Orientation of FCCCN in 3 kV/cm and 40 GW/cm²

Treat FCCCN as a rigid linear rotor with B = 2.055 GHz. A static field of 3 kV/cm acts on its dipole of 3.48 D, and a nonresonant laser of 40 GW/cm², polarized along that field, acts on its polarizability anisotropy of 7 Å³ (B3LYP/def2-SVPD). The coupling is 0.5034 GHz per D·kV/cm and 0.3163 GHz per Å³·GW/cm². In units of B, rounded, with constants dropped and nuclear spin ignored,

H = J² − 2.56 cos θ − 43.1 cos²θ,

where θ is the angle between axis and field. The angular momentum J has projection M = 1 on the field. Bound the lowest energy E in this sector, and its ⟨cos θ⟩. All claims are about this model, not about experiment.

Bounds, including derived ones and the tabulated min U and max U, are rounded outwards (lower ones down, upper ones up). Slacks come from the printed numbers.

Put c = cos θ and write the state's θ dependence as (1 − c²)^(1/2)f(c). Then H takes f to −(1 − c²)f″ + 4cf′ + (2 − 2.56c − 43.1c²)f. Dropping the derivatives gives E ≥ −43.66, from c = 1. The field-free state f = 1 has ⟨c⟩ = 0 and ⟨c²⟩ = 0.2, so E ≤ −6.62.

For f = exp(∫W dc) the local energy is

U = 2 − 2.56c − 43.1c² + 4cW − (1 − c²)(W′ + W²),

and Barta's inequalities put E between its least and greatest values on [−1, 1]. The least is concave in W, so finding a good polynomial W is a convex problem.

W = 0.6 gives U = 1.64 − 0.16c − 42.74c², with minima −40.9 at c = −1 and −41.3 at c = 1.

W = 1 + 5c gives U = −4 − 8.56c − 42.1c² + 10c³ + 25c⁴, with minima −22.54 at c = −1 and −22.53 at c = 0.83.

W = 2.87 + 5.262c − 2.548c² gives U ≈ −11.4989 − 16.1879c − 21.6162c² + 41.731c³ + 6.5708c⁴ − 26.8152c⁵ + 6.4923c⁶, with minima −21.325 at c = −0.88, −21.324 at c = 0.76 and −21.324 at c = 1.

In the table, Ritz's upper bound uses a polynomial f of one degree more than W. Degree 25 gives E ≤ −21.15579843, which is 14.5 below the field-free state's energy. Slack is the distance from min U up to that bound, relative to 14.5. The moments are those of the dual optimum, an uncertified distribution on the lowest points of U.

degree of W | min U | slack | max U | Ritz | ⟨c⟩ | ⟨c²⟩ | time
0 | −42 | 144% | 2 | −12.6 | 0.000 | 1.000 | 20 ms
1 | −22.6 | 10% | −3 | −17.2 | 0.759 | 0.706 | 40 ms
2 | −21.33 | 1.2% | −9 | −19.5 | 0.802 | 0.697 | 70 ms
3 | −21.249 | 0.64% | −11 | −20.63 | 0.665 | 0.697 | 90 ms
5 | −21.1645 | 0.060% | −14.2 | −21.132 | 0.822 | 0.698 | 100 ms
7 | −21.15644 | 0.0044% | −18.0 | −21.15543 | 0.826 | 0.698 | 200 ms
10 | −21.15593 | 0.00091% | −19.4 | −21.15579826 | 0.826 | 0.698 | 600 ms

The state of degree 25 has ⟨c⟩ = 0.826 and ⟨c²⟩ = 0.698. Altogether −21.15593 ≤ E ≤ −21.15579843, or about −43.48 GHz for FCCCN. Barta's lower bound is closer than Ritz's upper one at degree 1, 2, 3 and 5. The constant W = 2.56/4 would make U flat, and the bound exact, if the cos²θ coupling were W² ≈ 0.410 in place of 43.1.

E is concave in the coupling x = 2.56 of cos θ, with slope −⟨cos θ⟩. Lower bounds on either side (each from its own W), with the Ritz bound at x (rounded up), therefore enclose the slope. W of degree 0 gives E ≥ −43 at x = −27.44 and E ≥ −47 at 32.56, so (−43 + 21)/30 ≤ ⟨cos θ⟩ ≤ (−21 + 47)/30, or −0.8 ≤ ⟨cos θ⟩ ≤ 0.9. W of degree 1 gives E ≥ −21 at x = −0.44 and E ≥ −24.9 at 5.56, so (−21 + 21.1)/3 ≤ ⟨cos θ⟩ ≤ (−21.1 + 24.9)/3, or 0.0 ≤ ⟨cos θ⟩ ≤ 1.3 (one side is trivial). W of degree 10 gives E ≥ −20.90818 at x = 2.26 and E ≥ −21.40384 at 2.86, so (−20.90818 + 21.15579)/0.3 ≤ ⟨cos θ⟩ ≤ (−21.15579 + 21.40384)/0.3, or 0.8253 ≤ ⟨cos θ⟩ ≤ 0.8269. The mean dipole of FCCCN along the field is between 2.8720 and 2.8777 D.

Gaps and ratios use the printed bounds unless stated. Intermediate decimals and uncertified values are each rounded from full precision. The final lower bound is the table's at degree 10.